A quantum dot of 17 unit cubes in three layers

Layer 1:
· · · · ·
A B C D E
F G H I ·
· J · · ·

Layer 2:
· K · · ·
· L · · ·
· M N · ·
O P · · ·

Layer 3:
· · · · ·
· · · · ·
· Q · · ·
· · · · ·

Layers are stacked along z, with x to the right and y up the page. Bound the lowest eigenvalue λ of the continuum −∇² in the union of A to Q, with ψ = 0 on its surface. How much does λ rise when one cube is removed?

Bounds, including those on each rise, are rounded outwards (lower ones down, upper ones up). Gaps and rises come from the printed bounds.

Enlarging the dot lowers λ, so the enclosing 5×4×3 box gives λ ≥ π²(1/25 + 1/16 + 1/9) ≥ 2.108. The ball of the same volume 17, with a radius just under 1.5951, lies lower too (Faber–Krahn), so λ ≥ π²/1.5951² ≥ 3.879. Along a wall-to-wall chord of length ℓ, the kinetic energy is at least π²/ℓ² per unit probability. Summed over the axis-parallel chords through a point, 1/ℓ² is 1/16 + 1/9 + 1/9 = 41/144 in G; 1/25 + 1/9 + 1/4 = 361/900 in B; 1/16 + 1/9 + 1/4 = 61/144 in M; 1/16 + 1/4 + 1/4 = 9/16 in H and P; 1/25 + 1/4 + 1 = 129/100 in A, C and D; 1/16 + 1/4 + 1 = 21/16 in F, I and L; and no less in E, J, K, N, O and Q. So λ ≥ 41π²/144 ≥ 2.810.

A plane section, which costs at least its own lowest level (certified separately), can replace two of the chords. Each cube then pays for its section and for the chord normal to it.

normal | sections and their lower bounds | a cheapest cube | λ ≥
x | BGJKLMPQ 3.20; CHN 9.58; AF, DI 12.33; E, O 19.73 | B: 3.20 + π²/25 | 3.59
y | FGHIMNQ 4.30; ABCDEL 8.03; JOP 9.58; K 19.73 | M: 4.30 + π²/16 | 4.91
z | ABCDEFGHIJ 2.86; KLMNOP 7.65; Q 19.73 | G: 2.86 + π²/9 | 3.95

The inscribed 4×2×1 box ABCDFGHI gives λ ≤ 21π²/16 ≤ 12.96. A better trial state mixes the normalized ground states of four boxes, each extended by zero: u₁ on ABCDFGHI (4×2×1, level 12.96), u₂ on BGJLMP (1×3×2, level 13.44), u₃ on GHMN (2×1×2, level 14.81) and u₄ on GMQ (1×1×3, level 20.84). Where they overlap, (∫uᵢuⱼ, ∫∇uᵢ·∇uⱼ) is (0.281, 1.18) for u₁u₂; (0.305, 1.70) for u₁u₃; (0.125, 0.520) for u₁u₄; (0.429, 2.60) for u₂u₃; (0.581, 7.00) for u₂u₄; (0.487, 6.53) for u₃u₄. These are rounded to the safe side, and ψ = 10u₁ + 10u₂ + 8u₃ − u₄ has ∫ψ² ≥ 416.728 and ∫|∇ψ|² ≤ 4277.8, so λ ≤ 10.27.

Hersch's method gives each shared face its own number p, and adds p∫ψ² over that face to the energy on one side and −p∫ψ² on the other, which changes nothing in total. Each cube then separates into intervals with these Robin coefficients at their ends (∞ at walls), and λ is at least the lowest cube's level. The table gives each interval's two coefficients and its ground state, with rounded constants and coordinates measured within the cube, and adds up the exact levels, each rounded down.

cube | x ends: ground state | y | z | level ≥
A | (∞, −1.9): sinh(1.80x) | (−0.6, ∞): sin(1.05(1−y)) | (∞, ∞): sin(πz) | −3.24 + 1.10 + 9.86 = 7.72
B | (1.9, 1.1): cos(1.52x − 0.90) | (−0.6, ∞): sin(1.05(1−y)) | (∞, 1.2): sin(2.09z) | 2.31 + 1.10 + 4.37 = 7.78
C | (−1.1, 1.7): sinh(1.03(1−x) + 0.71) | (−1.3, ∞): sinh(0.978(1−y)) | (∞, ∞): sin(πz) | −1.07 − 0.96 + 9.86 = 7.83
D | (−1.7, 3.4): sinh(1.66(1−x) + 0.53) | (−0.7, ∞): sin(0.921(1−y)) | (∞, ∞): sin(πz) | −2.75 + 0.84 + 9.86 = 7.95
E | (−3.4, ∞): sinh(3.39(1−x)) | (∞, ∞): sin(πy) | (∞, ∞): sin(πz) | −11.51 + 9.86 + 9.86 = 8.21
F | (∞, −2.4): sinh(2.36x) | (∞, 0.6): sin(1.88y) | (∞, ∞): sin(πz) | −5.56 + 3.53 + 9.86 = 7.83
G | (2.4, 1): sin(1.56x + 0.58) | (2, 0.6): cos(1.38y − 0.97) | (∞, 0.5): sin(1.84z) | 2.44 + 1.89 + 3.37 = 7.70
H | (−1, 2.4): sinh(0.831(1−x) + 0.36) | (∞, 1.3): sin(2.12y) | (∞, 0.9): sin(1.99z) | −0.70 + 4.49 + 3.97 = 7.76
I | (−2.4, ∞): sinh(2.36(1−x)) | (∞, 0.7): sin(1.92y) | (∞, ∞): sin(πz) | −5.56 + 3.68 + 9.86 = 7.98
J | (∞, ∞): sin(πx) | (∞, −2): sinh(1.92y) | (∞, −0.4): sin(1.26z) | 9.86 − 3.67 + 1.59 = 7.78
K | (∞, ∞): sin(πx) | (−3.4, ∞): sinh(3.39(1−y)) | (∞, ∞): sin(πz) | 9.86 − 11.51 + 9.86 = 8.21
L | (∞, ∞): sin(πx) | (−1.3, 3.4): sinh(1.19(1−y) + 0.37) | (−1.2, ∞): sinh(0.790(1−z)) | 9.86 − 1.42 − 0.63 = 7.81
M | (∞, 1.7): sin(2.22x) | (1.5, 1.3): cos(1.50y − 0.79) | (−0.5, 3.4): sin(0.773(1−z) + 0.22) | 4.94 + 2.24 + 0.59 = 7.77
N | (−1.7, ∞): sinh(1.55(1−x)) | (∞, ∞): sin(πy) | (−0.9, ∞): sin(0.542(1−z)) | −2.42 + 9.86 + 0.29 = 7.73
O | (∞, −3.4): sinh(3.39x) | (∞, ∞): sin(πy) | (∞, ∞): sin(πz) | −11.51 + 9.86 + 9.86 = 8.21
P | (3.4, ∞): sin(2.51(1−x)) | (∞, −1.5): sinh(1.29y) | (0.4, ∞): sin(1.79(1−z)) | 6.28 − 1.66 + 3.20 = 7.82
Q | (∞, ∞): sin(πx) | (∞, ∞): sin(πy) | (−3.4, ∞): sinh(3.39(1−z)) | 9.86 + 9.86 − 11.51 = 8.21

Hence λ ≥ 7.70, set by G, which beats the planes' 4.91. Subdividing tightens this. Each row below uses the optimal p on its grid for the lower bound, and Rayleigh–Ritz with piecewise triquadratic functions for the upper one. Graded parts grow as 1:3:5 from both ends.

parts per side | numbers p | functions | lower | upper | gap/upper | time
1 | 22 | 45 | 7.77 | 9.09 | 15% | 10 ms
2 equal | 292 | 675 | 8.02 | 8.88 | 9.7% | 50 ms
4 equal | 2800 | 6951 | 8.35 | 8.78 | 4.9% | 0.6 s
4 graded | 2800 | 6951 | 8.47 | 8.75 | 3.2% | 0.7 s
6 graded | 9972 | 25355 | 8.58 | 8.74 | 1.8% | 5.7 s

Removing a cube can only raise λ. The same method encloses the new level, here for seven of the cubes, favouring the well-occupied ones, beside the (uncertified) probability that each held before. Rises are measured from [8.58, 8.74].

removed | probability | lower | upper | rise
B | 14% | 10.31 | 10.70 | 17% to 25%
F | 1.9% | 9.01 | 9.30 | 3.0% to 8.4%
G | 34% | 13.34 | 13.64 | 52% to 59%
H | 11% | 10.26 | 10.61 | 17% to 24%
M, which cuts off Q | 20% | 11.49 | 11.73 | 31% to 37%
N | 4.4% | 9.69 | 9.96 | 10% to 17%
P, which cuts off O | 2.4% | 8.98 | 9.25 | 2.7% to 7.9%